Quantum Max Cut on a graph with 13 vertices and 24 edges

On 13 qubits, hᵢⱼ = (1 − SWAPᵢⱼ)/2 projects on a singlet. Bound the top eigenvalue λ of Σ hᵢⱼ over the 24 edges 1–2, 1–4, 1–10, 2–3, 2–8, 3–4, 3–8, 4–5, 4–6, 4–9, 4–13, 5–6, 5–10, 6–7, 7–8, 7–10, 8–9, 8–11, 8–13, 9–10, 10–11, 10–12, 11–12, 12–13.

Bounds are rounded outwards (lower ones down, upper ones up). Percentages come from the printed bounds, and the share of λ that the matching achieves is rounded down.

Any state's score bounds λ from below. A maximum cut, {1,3,5,7,9,11,13} | {2,4,6,8,10,12}, misses 2–8, 4–6, 10–12, and scores 21/2 as a product state. Singlets on the matching 1–2, 4–5, 6–7, 8–11, 9–10, 12–13 leave 1/4 on the other edges, and score 6 + 18/4 = 10.5.

From above, a star of d edges has Σh ≤ (d+1)/2, so the positive parts of 2⟨h⟩ − 1 form a fractional matching. Its dual, yᵢ + yⱼ ≥ 1 with y = 1 on {2,4,6,8,10,12} (0 elsewhere), gives λ ≤ (24 + 6)/2 = 15.

Squares of Hermitian operators are nonnegative, and expand by h² = h and {hᵢⱼ, hᵢₖ} = (hᵢⱼ + hᵢₖ − hⱼₖ)/2. Images are under the 3 symmetries generated by (1 7 13)(2 6 12)(3 5 11)(4 10 8).
  (3 − 2h₁,₂ − (h₁,₄ + h₁,₁₀))² = 9 − 6h₁,₂ − 3.5(h₁,₄ + h₁,₁₀) − (h₂,₄ + h₂,₁₀) − 0.5h₄,₁₀, weight 16, 3 images
  (10 − 6(h₁,₂ + h₂,₃) − 3h₂,₈)² = 100 − 57(h₁,₂ + h₂,₃) − 33h₂,₈ − 18h₁,₃ − 9(h₁,₈ + h₃,₈), weight 3, 3 images
  (10 − 3(h₁,₄ + h₄,₁₃) − 4(h₃,₄ + h₄,₉) − 2h₄,₅ − h₄,₆)² ≤ 100 − 30(h₁,₄ + h₄,₁₃) − 38(h₃,₄ + h₄,₉) − 21h₄,₅ − 11h₄,₆ − h₅,₆ (non-edges dropped), weight 7, 3 images
  (3 − 2(h₂,₃ + h₂,₈ + h₃,₈))² = 9 − 6(h₂,₃ + h₂,₈ + h₃,₈), weight 15, 3 images
The weighted sum is ≥ 0, with constant 3×16×9 + 3×3×100 + 3×7×100 + 3×15×9 = 3837. Dropping non-edges, each coefficient of −h should reach 266:
  1–2, 6–7, 12–13: 16×6 + 3×57 = 267
  1–4, 7–10, 8–13: 16×3.5 + 7×30 = 266
  1–10, 4–13, 7–8: 16×3.5 + 7×30 = 266
  2–3, 5–6, 11–12: 3×57 + 7×1 + 15×6 = 268
  2–8, 4–6, 10–12: 3×33 + 7×11 + 15×6 = 266
  3–4, 5–10, 8–11: 7×38 = 266
  3–8, 4–5, 10–11: 3×9 + 7×21 + 15×6 = 264, short by 2 each
  4–9, 8–9, 9–10: 7×38 = 266
Since h ≤ 1, λ ≤ (3837 + 6)/266 < 14.4474.

Diagonalization certifies 13.2276 ≤ λ ≤ 13.2277. Measured from the lower end, the stars are 13% off and these squares 9.2%. At level k of a hierarchy, a semidefinite program finds the best sum of squares of degree-k polynomials in Paulis or swaps:
  Pauli level 1 (26 moments): λ ≤ 19.5140, 48% off
  swap level 1 (741 moments, 0.6 s): λ ≤ 13.4239, 1.5% off
  Pauli level 2 (741 moments, 1 s): λ ≤ 13.3154, 0.66% off

Uncertified ⟨h⟩ at swap level 1 (in brackets, the top eigenstate), for one edge of each symmetry class: 0.76 (0.75) on 1–2, 0.56 (0.59) on 1–4, 0.53 (0.51) on 1–10, 0.70 (0.71) on 2–3, 0.22 (0.14) on 2–8, 0.61 (0.62) on 3–4, 0.48 (0.48) on 3–8, 0.61 (0.60) on 4–9.

Total spin 13/2 scores 0. For each lower total spin S, the top eigenvalue, and its bound from swap level 1 with ⟨hS²⟩ = S(S+1)⟨h⟩ imposed:
  S = 11/2, irrep [12,1], dimension 13 − 1 = 12: x/2 ≈ 4.074, where x³ − 15x² + 67x − 91 = 0; bound 4.074
  S = 9/2, irrep [11,2], dimension 78 − 13 = 65: 7.630; bound 7.748
  S = 7/2, irrep [10,3], dimension 286 − 78 = 208: 10.571; bound 10.658
  S = 5/2, irrep [9,4], dimension 715 − 286 = 429: 11.514; bound 11.952
  S = 3/2, irrep [8,5], dimension 1287 − 715 = 572: 12.433; bound 12.959
  S = 1/2, irrep [7,6], dimension 1716 − 1287 = 429: 13.228; bound 13.361
Only S = 1/2 has a bound reaching λ.

By the printed squares alone, the matching achieves 10.5/14.4474 ≥ 72.6% of λ.